The Hartree–Fock weight in HPP⁻, from energy moments

HPP⁻ lies in the yz plane, with z pointing from P to P′ and H on the +y side. It has P–H = 1.50 Å, P–P′ = 2.02 Å and ∠HPP′ = 108°. Ĥ is the Coulomb Hamiltonian of 8 electrons (24 more are frozen) in 7 orbitals: 11a′² 12a′² 3a″² 13a′² of Hartree–Fock (RHF) in aug-cc-pVDZ, and the span of their 3 most occupied MP2 natural virtuals. Its rounded integrals define a finite-basis problem, not the continuum one. Energies are in mEh, with totals counted from E(RHF) = −682.044 Eh. The Fock levels are 11a′ −263 (44% on P), 12a′ −174 (54% on P), 3a″ −137 (62% on P), 13a′ −68 (82% on P′), 4a″ 270 (60% on P′), 14a′ 500 and 15a′ 520 (54% on P′). Percentages are uncertified weights of orbitals on atoms and, below, of vectors in excitations i → a of the RHF determinant (only the largest are listed).

ψ is the lowest of 260 ¹A′ states (in Cs), with energy E₀. Bound w = |⟨Φ|ψ⟩|², for the RHF determinant Φ, from its Lanczos coefficients a_k (diagonal) and b_k, which encode its energy moments, and a sharp floor under the second level. Bounds are rounded outwards. Widths are taken from the printed bounds; other table entries, intermediate steps and diagnostics use unrounded values.

As exceptions, (V/D)², the share of the variance and the share of the slack come from the printed numbers.

The second ¹A′ level (76% 13a′² → 4a″²), rounded down, is β = 158. A verified Cholesky factorization of Ĥ − β plus a rank-one term proves that only ψ lies below it (this step needs the whole matrix, and is not timed below). So w is Φ's whole weight below 158. These are the heaviest excitations in ψ, each with the norm V and mean energy D of its part of ĤΦ, and the first-order weight (V/D)² (all uncertified):
excitation | coupling V | energy D | (V/D)² | weight in ψ
3a″² → 4a″² | 85 | 389 | 0.048 | 0.029
12a′ 3a″ → 4a″ 15a′ | 91 | 747 | 0.015 | 0.0069
3a″ 13a′ → 4a″ 14a′ | 70 | 612 | 0.013 | 0.0062
12a′ 13a′ → 14a′ 15a′ | 72 | 841 | 0.0073 | 0.0039
13a′² → 14a′² | 47 | 720 | 0.0043 | 0.0024

Their V² make up 62% of the variance, b₁² = 211.80². With a₁ = 0, Cantelli's inequality gives w ≥ 158²/(158² + 211.80²) ≈ 0.357. Next, a₂ = 970.05, so the Ritz values are 485.025 ∓ √(485.025² + 211.80²) = −44.23 and 1014.28. As E₀ is below the first, averaging (Ĥ − 1014.28)² in Φ gives w ≤ (211.80² + 1014.28²)/1058.51² ≈ 0.959 (Gauss). For the other side, the pivots of the Lanczos matrix minus β start from d₁ = −158, with d₂ = 970.05 − 158 + 211.80²/158 = 1096.0. Closing the chain with a* = β + b₂²/d₂ = 158 + 392.13²/1096.0 = 298.3 makes β an eigenvalue, with the levels −71.6, 158 and 1182 (Gauss–Radau) and the lowest eigenvector (1, −0.3383, 0.3586). No spectrum with these moments has less weight below β (Chebyshev–Markov–Stieltjes), so w ≥ 1/(1 + 0.3383² + 0.3586²) ≈ 0.804.

Repeating this for 9 steps (0.5 ms to find a_k and b_k), the lowest levels also enclose E₀ (Lehmann, Ritz). The last column uses the uncertified w = 0.92852:
k | a_k | b_k | d_k | a* | E₀ ≥ | E₀ ≤ | w ≥ | w ≤ | width/(1 − w)
1 | 0 | 212 | −158 | −126 | −284.0 | 0 | 0.357 | 1 | 9.0
2 | 970 | 392 | 1096 | 298 | −71.7 | −44.2 | 0.804 | 0.959 | 2.2
3 | 1360 | 683 | 1061 | 598 | −55.7 | −49.2 | 0.897 | 0.945 | 0.67
4 | 1316 | 689 | 719 | 818 | −53.3 | −51.1 | 0.915 | 0.937 | 0.31
5 | 1693 | 597 | 874 | 565 | −52.37 | −51.80 | 0.9248 | 0.9315 | 0.094
6 | 1366 | 778 | 801 | 913 | −52.18 | −51.97 | 0.9271 | 0.9300 | 0.041
7 | 1763 | 686 | 850 | 711 | −52.104 | −52.040 | 0.9281 | 0.9292 | 0.015
8 | 1311 | 624 | 600 | 807 | −52.087 | −52.065 | 0.92840 | 0.92880 | 0.0056
9 | 1233 | 559 | 426 | 891 | −52.0831 | −52.0765 | 0.92846 | 0.92861 | 0.0021

At k = 3, 66% of the slack is in the lower bound, whose spectrum puts 0.061 at 158. The true second level has 3.1×10⁻⁶, and the heaviest excited levels have 0.0078 at 178 (66% 3a″ → 4a″), 0.0087 at 316 (51% 3a″² → 4a″²) and 0.0085 at 342 (40% 12a′² → 4a″²), uncertified. Lowering β to 53 or −10 would leave w ≥ 0.799 or 0.440. Knowing E₀ = −52.08 would give Eckart's w ≥ 158/210.08 ≈ 0.752, and Gordon's w ≤ 1/(1 + (52.08/211.80)²) ≈ 0.943, and then [0.909, 0.935] at k = 2, [0.9231, 0.9301] at k = 3 and [0.9267, 0.9292] at k = 4.

Varying P–P′, with new orbitals each time:
P–P′ | b₁ | a₂ | b₂ | β | w ≥ (Cantelli) | w at k = 2 | w later | heaviest excitation
1.80 Å | 208 | 1030 | 377 | 215 | 0.516 | [0.874, 0.964] | [0.9444, 0.9472] at k = 5 | 1.8% 3a″² → 4a″²
2.02 Å | 212 | 970 | 392 | 158 | 0.357 | [0.804, 0.959] | [0.9271, 0.9300] at k = 6 | 2.9% 3a″² → 4a″²
2.40 Å | 216 | 833 | 388 | 90 | 0.147 | [0.634, 0.944] | [0.8790, 0.8841] at k = 7 | 4.7% 3a″² → 4a″²
2.70 Å | 203 | 721 | 370 | 54 | 0.065 | [0.493, 0.936] | [0.8302, 0.8324] at k = 9 | 3.9% 3a″² → 4a″²
3.20 Å | 173 | 741 | 342 | 45 | 0.063 | [0.504, 0.954] | [0.8880, 0.8927] at k = 8 | 4.2% 13a′² → 14a′²

So w is lower at 2.70 Å than at any other value shown.